Seven quantum particles joined as a wheel with six spokes: bounds from springs

Seven distinguishable particles of mass 1, except that number 7 has mass 2, move in the two-dimensional continuum at zero total momentum. They are bonded along 12, 13, 14, 15, 16, 17, 23, 27, 34, 45, 56, 67, and H = Σpᵢ²/2mᵢ + Σ_bonds v(r), with ħ = 1. Bound the ground-state energy E for v = −1/r and v = r^(3/2).

Bounds are rounded outwards (lower ones down, upper ones up), and the constants in their formulas in the safe direction. Percentages come from the printed numbers.

If the kinetic energy is at least Σap², with each p conjugate to its bond, then E is at least the sum of the lowest levels e(a) of ap² + v. The naive split divides each particle's 1/2m equally among its bonds. Any springs kr²/2 on the bonds give a split that wastes nothing: if their ground state has ⟨r²⟩ = D on a bond, then a = kD²/2 and p = Σₗ⟨rₗ·r⟩pₗ/⟨r²⟩ (optimized Hall–Post). In the tables D, a and e are rounded down in turn, and sums count each bond of a row. For k = 1 the normal modes' z = ω² solve (z − 2)(z − 4)(2z⁴ − 33z³ + 188z² − 430z + 320) = 0, and are 1.45, 2, 3.32, 4, 4.78, 6.94, so Σω = ΣD ≈ 11.26.
bonds | naive a | D | a
12, 16 | 1/12 + 1/6 = 1/4 | 0.917720 | 0.421104
13, 15 | 1/12 + 1/6 = 1/4 | 0.916565 | 0.420045
14 | 1/12 + 1/6 = 1/4 | 0.915909 | 0.419444
17 | 1/12 + 1/12 = 1/6 | 0.768494 | 0.295291
23, 56 | 1/6 + 1/6 = 1/3 | 1.031583 | 0.532081
27, 67 | 1/6 + 1/12 = 1/4 | 0.889821 | 0.395890
34, 45 | 1/6 + 1/6 = 1/3 | 1.033770 | 0.534340

For v = −1/r, scaling gives e(a) = −1/a. The best springs obey k ∝ 1/D^(3/2), solved by iteration (0.06 s) and rounded.
bond | naive e | e at k = 1 | tuned k | D | a | e
12 (×2) | −4.000 | −2.375 | 0.65 | 1.1405 | 0.4227 | −2.366
13 (×2) | −4.000 | −2.381 | 0.59 | 1.2251 | 0.4427 | −2.259
14 | −4.000 | −2.385 | 0.57 | 1.2448 | 0.4416 | −2.265
17 | −6.000 | −3.387 | 1 | 0.8583 | 0.3683 | −2.716
23 (×2) | −3.000 | −1.880 | 0.47 | 1.4134 | 0.4694 | −2.131
27 (×2) | −4.000 | −2.526 | 0.73 | 1.0589 | 0.4092 | −2.444
34 (×2) | −3.000 | −1.872 | 0.44 | 1.4836 | 0.4842 | −2.066
Summing over bonds gives E ≥ −46.000 (naive), −27.840 (k = 1) and −27.513 (tuned k). Parabolas α + 2.51 kr²/2 that touch v lie above it, so envelope theory gives Σα + Σω ≤ −20.621 + 8.677 × √2.51, and E ≤ −6.874. A Gaussian with variances sD has ⟨H⟩ ≤ 2.1692/s − 13.690/√s, so E ≤ −21.599 at s = 0.1. Write it as exp(−ρ²/4s). Any function of this hyperradius ρ sees at most −0.72307∇² − 44.385/ρ in 12 dimensions, the operator that reproduces those terms, so E ≤ −22.516.
Thus −27.513 ≤ E ≤ −22.516. Relative to the best upper bound, the three splits fall short by 104%, 24% and 22%, and the envelope misses by 69%. Tuning the springs closes 6% of the gap left at k = 1.

For v = r^(3/2), scaling gives e(a) ≥ 1.88446 a^(3/7). The best springs obey k ∝ 1/D^(1/4), solved by iteration (0.06 s) and rounded.
bond | naive e | e at k = 1 | tuned k | D | a | e
12 (×2) | 1.040 | 1.300801 | 0.95 | 0.941458 | 0.421013 | 1.300680
13 (×2) | 1.040 | 1.299398 | 0.95 | 0.944238 | 0.423503 | 1.303972
14 | 1.040 | 1.298601 | 0.95 | 0.943895 | 0.423195 | 1.303565
17 | 0.874 | 1.117252 | 1 | 0.779126 | 0.303518 | 1.130488
23 (×2) | 1.176 | 1.437966 | 0.92 | 1.068229 | 0.524912 | 1.429631
27 (×2) | 1.040 | 1.266831 | 0.96 | 0.909053 | 0.396661 | 1.267888
34 (×2) | 1.176 | 1.440579 | 0.92 | 1.072481 | 0.529099 | 1.434507
Summing over bonds gives E ≥ 12.858 (naive), 15.907003 (k = 1) and 15.907409 (tuned k). Parabolas α + 1.71 kr²/2 that touch v lie above it, so envelope theory gives Σα + Σω ≤ 2.402 + 10.943 × √1.71, and E ≤ 16.712. A Gaussian with variances sD has ⟨H⟩ ≤ 2.73574/s + 18.0619 s^(3/4), so E ≤ 15.924 at s = 0.401. Functions of its hyperradius see at most −0.911914∇² + 2.84488 ρ^(3/2) in 12 dimensions, so E ≤ 15.920.
Thus 15.907409 ≤ E ≤ 15.920. Relative to the best upper bound, the three splits fall short by 19%, 0.082% and 0.079%, and the envelope misses by 5.0%. Tuning the springs closes 3% of the gap left at k = 1.